Exactly solvable pieces for the SU(5) Heisenberg model on the stacked J₁–J₂ square lattice, J = (1, 1, 1)

SU(5) spins, each with five colours, sit on the infinite stacked J₁–J₂ square lattice (identical layers directly above each other). Its 3D cell has one site (A), and A(1,0,0) is A shifted by (1,0,0) cells. Each cell's five bonds form three symmetry classes:
class 1, J₁ = 1: A–A(1,0,0), A–A(0,1,0) (in a layer, making sheets)
class 2, J₂ = 1: A–A(1,1,0), A–A(1,−1,0) (in a layer, making sheets)
class 3, J₃ = 1: A–A(0,0,1) (between layers, making chains)
H = Σ J Pᵢⱼ counts each bond once, and Pᵢⱼ swaps two sites' colours. Bound the ground-state energy per site, e.

Decimal bounds are rounded outwards (lower ones down, upper ones up). Gaps and percentages come from the printed numbers.

Let pₖ be the mean of ⟨P⟩ over class k. The classes have 2, 2 and 1 bonds per site, so e = 2p₁ + 2p₂ + p₃. An operator inequality on a small piece, averaged over its symmetry copies, constrains p₁, p₂ and p₃ in any state. Minimizing e under such constraints gives a lower bound. A piece's sites are numbered as listed. The sum C of all swaps within a set equals Σ (column − row) over the boxes of its Young diagram, which has at most five rows, and subsets' diagrams combine by the Littlewood–Richardson rule. Diagrams are given by row lengths, in the order of the C terms.

Single bonds allow −1 ≤ p₁, p₂, p₃ ≤ 1, so e ≥ −5, with the optimum p = (−1, −1, −1).

Stars.
(a) On the ten-arm star {A, A(1,0,0), A(−1,0,0), A(0,1,0), A(0,−1,0), A(0,0,1), A(0,0,−1), A(1,1,0), A(1,−1,0), A(−1,1,0), A(−1,−1,0)}, P₁₂+P₁₃+P₁₄+P₁₅+P₁₆+P₁₇+P₁₈+P₁₉+P₁,₁₀+P₁,₁₁ = C(1…11) − C(2…11) has minimum −4, at [3,3,2,2,1] [3,3,2,2] (C = −9, −5), [3³,1,1] [3³,1] (C = −7, −3), [4,2³,1] [4,2³] (C = −7, −3) and others, and next −3. Its bonds 1–2, 1–3, 1–4, 1–5 (class 1), 1–8, 1–9, 1–10, 1–11 (class 2) and 1–6, 1–7 (class 3) give 4p₁ + 4p₂ + 2p₃ ≥ −4, which the last optimum's −10 violates.
By (a), e = (1/2)(4p₁ + 4p₂ + 2p₃) ≥ −2, now at p = (0, −1, 0).

Simplices gain nothing, as p = (0, −1, 0) still satisfies the one inequality kept for these pieces: 2p₁ + p₂ ≥ −3, from equal weights on the triangle {A, A(1,0,0), A(0,−1,0)}.

Complete multipartite pieces.
(b) On the complete bipartite graph of 2 + 4 sites {A, A(1,0,0), A(0,1,0), A(0,−1,0), A(1,1,0), A(1,−1,0)}, P₁₃+P₁₄+P₁₅+P₁₆+P₂₃+P₂₄+P₂₅+P₂₆ = C(1…6) − C(3…6) − C(1,2) has minimum −6, at [2,1⁴] [2,1,1] [1,1] (C = −9, −2, −1), and next −4, for example at [2,2,1,1] [2,2] [1,1] (C = −5, 0, −1). Its bonds 1–3, 1–4, 2–5, 2–6 (class 1) and 1–5, 1–6, 2–3, 2–4 (class 2) give 4p₁ + 4p₂ ≥ −6, which the last optimum's −4 satisfies.
They gain nothing, as p = (0, −1, 0) still satisfies all 6 inequalities kept for these pieces. The others aren't listed here.

Pieces with weighted inner bonds.
(c) On the triangle {A, A(1,0,0), A(0,1,0)}, 2(P₁₂+P₁₃) − P₂₃ = 2C(1…3) − 3C(2,3) has minimum −3, at [1³] [1,1] (C = −3, −1) and [2,1] [2] (C = 0, 1), and next 3, for example at [2,1] [1,1] (C = 0, −1). Its bonds 1–2, 1–3 (class 1) and 2–3 (class 2), counted with their weights, give 4p₁ − p₂ ≥ −3, which the last optimum's 1 satisfies.
They gain nothing, as p = (0, −1, 0) still satisfies all 99 inequalities kept for these pieces. The others aren't listed here.

Trial states give upper bounds.
A group of n sites, antisymmetrized in n colours, has P = −1 inside. Between groups of n and m sites with s colours in common, ⟨P⟩ = s/(nm).
Colour {A, A(1,0,0), A(0,1,0), A(1,1,0)} with 1,2,3,4, {A(0,0,1), A(1,0,1), A(0,1,1), A(1,1,1)} with 1,2,3,5 and {A(0,0,2), A(1,0,2), A(0,1,2), A(1,1,2)} with 1,2,4,5, and repeat by (2,0,−1), (1,2,1) and (1,−2,1). Then p₁ = (12 × (−1) + 12 × 3/16)/24 = −13/32, p₂ = (6 × (−1) + 18 × 3/16)/24 = −7/64 and p₃ = 3/16, so e ≤ −27/32 = −0.84375.
Colour {A, A(1,0,0), A(−1,0,0), A(0,1,0), A(1,1,0)} with 1,2,3,4,5, and repeat by (1,2,0), (1,0,1) and (1,−1,−1). Then p₁ = (5 × (−1) + 5 × 1/5)/10 = −2/5, p₂ = (3 × (−1) + 7 × 1/5)/10 = −4/25 and p₃ = 1/5, so e ≤ −23/25 = −0.92.
Random colours have e = 1, and the second state gains 48/25 on that.

Each row keeps the pieces above it, except in the last column. Gaps run from the exact fractions above to the −23/25 of the second state, relative to that gain.
pieces added | inequalities kept for these pieces (the strongest for each left side) | e ≥ | gap | e ≥ from these and single bonds
single bonds | 6 | −5.0000 | 213% | −5.0000
stars | 21 | −2.0000 | 56% | −2.0000
simplices | 1 | −2.0000 | 56% | −5.0000
complete multipartite pieces | 6 | −2.0000 | 56% | −4.0000
pieces with weighted inner bonds | 99 | −2.0000 | 56% | −3.9474
The last column also rests on:
  3p₁ + 4p₂ ≥ −5, from weights 1 (1–3, 1–4, 1–5, 1–6, 2–3, 2–4, 2–5, 2–6) and −1 (1–2) on the 6-site piece {A, A(1,0,0), A(0,1,0), A(0,−1,0), A(1,1,0), A(1,−1,0)}
  for complete multipartite pieces, e = p₃ + (1/2)(4p₁ + 4p₂) ≥ −1 − 3 = −4
  for pieces with weighted inner bonds, e = p₃ + (2/19)(4p₁ − p₂) + (10/19)(3p₁ + 4p₂) ≥ −1 − 6/19 − 50/19 = −75/19
Of the inequalities kept in all rows together, 122 aren't printed above, as no bound in the table needs them.

So −2.0000 ≤ e ≤ −0.9200. With e ≤ −23/25, single bonds and the lettered inequalities force p₁ ≥ −0.900; p₂ ≤ 0.632.

With unweighted pieces alone, the bound depends on the number of colours as follows:
colours | inequalities that decide | e ≥
2 | 4p₁ + 4p₂ + 2p₃ ≥ −1 (ten-arm star) | −1/2
3 | 4p₁ + 4p₂ + 2p₃ ≥ −2 (ten-arm star) | −1
4 | 4p₁ + 4p₂ + 2p₃ ≥ −3 (ten-arm star) | −3/2
5 | 4p₁ + 4p₂ + 2p₃ ≥ −4 (ten-arm star) | −2
6 | 4p₁ + 4p₂ + 2p₃ ≥ −5 (ten-arm star) | −5/2
8 | 4p₁ + 4p₂ + 2p₃ ≥ −7 (ten-arm star) | −7/2